Seven quantum particles joined as a network of 13 bonds: bounds from springs

Seven distinguishable particles of mass 1, except that number 3 has mass 2, move in the three-dimensional continuum at zero total momentum. They are bonded along 12, 13, 14, 15, 16, 17, 23, 24, 25, 26, 34, 35, 67, and H = Σpᵢ²/2mᵢ + Σ_bonds v(r), with ħ = 1. Bound the ground-state energy E for v = ln r and v = r.

Bounds are rounded outwards (lower ones down, upper ones up), and the constants in their formulas in the safe direction. Percentages come from the printed numbers.

If the kinetic energy is at least Σap², with each p conjugate to its bond, then E is at least the sum of the lowest levels e(a) of ap² + v. The naive split divides each particle's 1/2m equally among its bonds. Any springs kr²/2 on the bonds give a split that wastes nothing: if their ground state has ⟨r²⟩ = (3/2)D on a bond, then a = kD²/2 and p = Σₗ⟨rₗ·r⟩pₗ/⟨r²⟩ (optimized Hall–Post). In the tables D, a and e are rounded down in turn, and sums count each bond of a row. For k = 1 the normal modes' z = ω² solve (z − 3)(2z⁵ − 42z⁴ + 332z³ − 1221z² + 2061z − 1240) = 0, and are 1.33, 3, 3.08, 3.59, 6.03, 6.96, so Σω = ΣD ≈ 11.63.
bonds | naive a | D | a
12 | 1/12 + 1/10 = 11/60 | 0.79556 | 0.31645
13 | 1/12 + 1/16 = 7/48 | 0.71953 | 0.25886
14, 15 | 1/12 + 1/6 = 1/4 | 0.91567 | 0.41922
16 | 1/12 + 1/6 = 1/4 | 0.91642 | 0.41991
17 | 1/12 + 1/4 = 1/3 | 1.03779 | 0.53850
23 | 1/10 + 1/16 = 13/80 | 0.73675 | 0.27140
24, 25 | 1/10 + 1/6 = 4/15 | 0.93061 | 0.43301
26 | 1/10 + 1/6 = 4/15 | 0.97141 | 0.47181
34, 35 | 1/16 + 1/6 = 11/48 | 0.83313 | 0.34705
67 | 1/6 + 1/4 = 5/12 | 1.09575 | 0.60033

For v = ln r, scaling gives e(a) ≥ 1.04433 + (ln a)/2. The best springs obey k ∝ 1/D, solved by iteration (0.06 s) and rounded.
bond | naive e | e at k = 1 | tuned k | D | a | e
12 | 0.1961 | 0.4690 | 0.87 | 0.8888 | 0.3436 | 0.5101
13 | 0.0816 | 0.3685 | 1 | 0.7700 | 0.2964 | 0.4363
14 (×2) | 0.3511 | 0.6096 | 0.74 | 1.0407 | 0.4007 | 0.5870
16 | 0.3511 | 0.6104 | 0.69 | 1.1157 | 0.4294 | 0.6216
17 | 0.4950 | 0.7348 | 0.57 | 1.3476 | 0.5175 | 0.7149
23 | 0.1357 | 0.3922 | 0.98 | 0.7886 | 0.3047 | 0.4501
24 (×2) | 0.3834 | 0.6258 | 0.73 | 1.0578 | 0.4084 | 0.5965
26 | 0.3834 | 0.6687 | 0.66 | 1.1705 | 0.4521 | 0.6474
34 (×2) | 0.3076 | 0.5151 | 0.84 | 0.9187 | 0.3544 | 0.5256
67 | 0.6065 | 0.7891 | 0.53 | 1.4572 | 0.5627 | 0.7568
Summing over bonds gives E ≥ 4.3336 (naive), 7.5337 (k = 1) and 7.5554 (tuned k). Parabolas α + 0.747 kr²/2 that touch v lie above it, so envelope theory gives Σα + (3/2)Σω ≤ −2.7423 + 15.0413 × √0.747, and E ≤ 10.2578. A Gaussian with variances sD has ⟨H⟩ ≤ 3.7604/s + 6.5 ln s + 4.9168, so E ≤ 7.8596 at s = 0.579. Write it as exp(−ρ²/4s). Any function of this hyperradius ρ sees at most −0.83565∇² + 13 ln ρ − 13.502 in 18 dimensions, the operator that reproduces those terms, so E ≤ 7.8005.
Thus 7.5554 ≤ E ≤ 7.8005. Relative to ⟨T⟩ = 6.5, the three splits fall short by 53%, 4.1% and 3.8%, and the envelope misses by 38%. Tuning the springs closes 8% of the gap left at k = 1.

For v = r, scaling gives e(a) ≥ 2.3381 a^(1/3). The best springs obey k ∝ 1/√D, solved by iteration (0.06 s) and rounded.
bond | naive e | e at k = 1 | tuned k | D | a | e
12 | 1.328 | 1.59330 | 0.94 | 0.83601 | 0.32848 | 1.61324
13 | 1.230 | 1.49010 | 1 | 0.74233 | 0.27552 | 1.52141
14 (×2) | 1.472 | 1.74988 | 0.87 | 0.97096 | 0.41010 | 1.73710
16 | 1.472 | 1.75084 | 0.86 | 0.99375 | 0.42464 | 1.75739
17 | 1.621 | 1.90220 | 0.8 | 1.15146 | 0.53034 | 1.89255
23 | 1.275 | 1.51379 | 0.99 | 0.76010 | 0.28598 | 1.54042
24 (×2) | 1.504 | 1.76886 | 0.87 | 0.98620 | 0.42307 | 1.75522
26 | 1.504 | 1.82019 | 0.84 | 1.04994 | 0.46299 | 1.80878
34 (×2) | 1.430 | 1.64308 | 0.92 | 0.87175 | 0.34957 | 1.64705
67 | 1.746 | 1.97239 | 0.78 | 1.22669 | 0.58685 | 1.95751
Summing over bonds gives E ≥ 18.988 (naive), 22.36645 (k = 1) and 22.37004 (tuned k). Parabolas α + 0.933 kr²/2 that touch v lie above it, so envelope theory gives Σα + (3/2)Σω ≤ 7.895 + 16.358 × √0.933, and E ≤ 23.696. A Gaussian with variances sD has ⟨H⟩ ≤ 4.0893/s + 20.226 √s, so E ≤ 22.435 at s = 0.547. Functions of its hyperradius see at most −0.90874∇² + 4.8340 ρ in 18 dimensions, so E ≤ 22.422.
Thus 22.37004 ≤ E ≤ 22.422. Relative to the best upper bound, the three splits fall short by 15%, 0.25% and 0.23%, and the envelope misses by 5.7%. Tuning the springs closes 6% of the gap left at k = 1.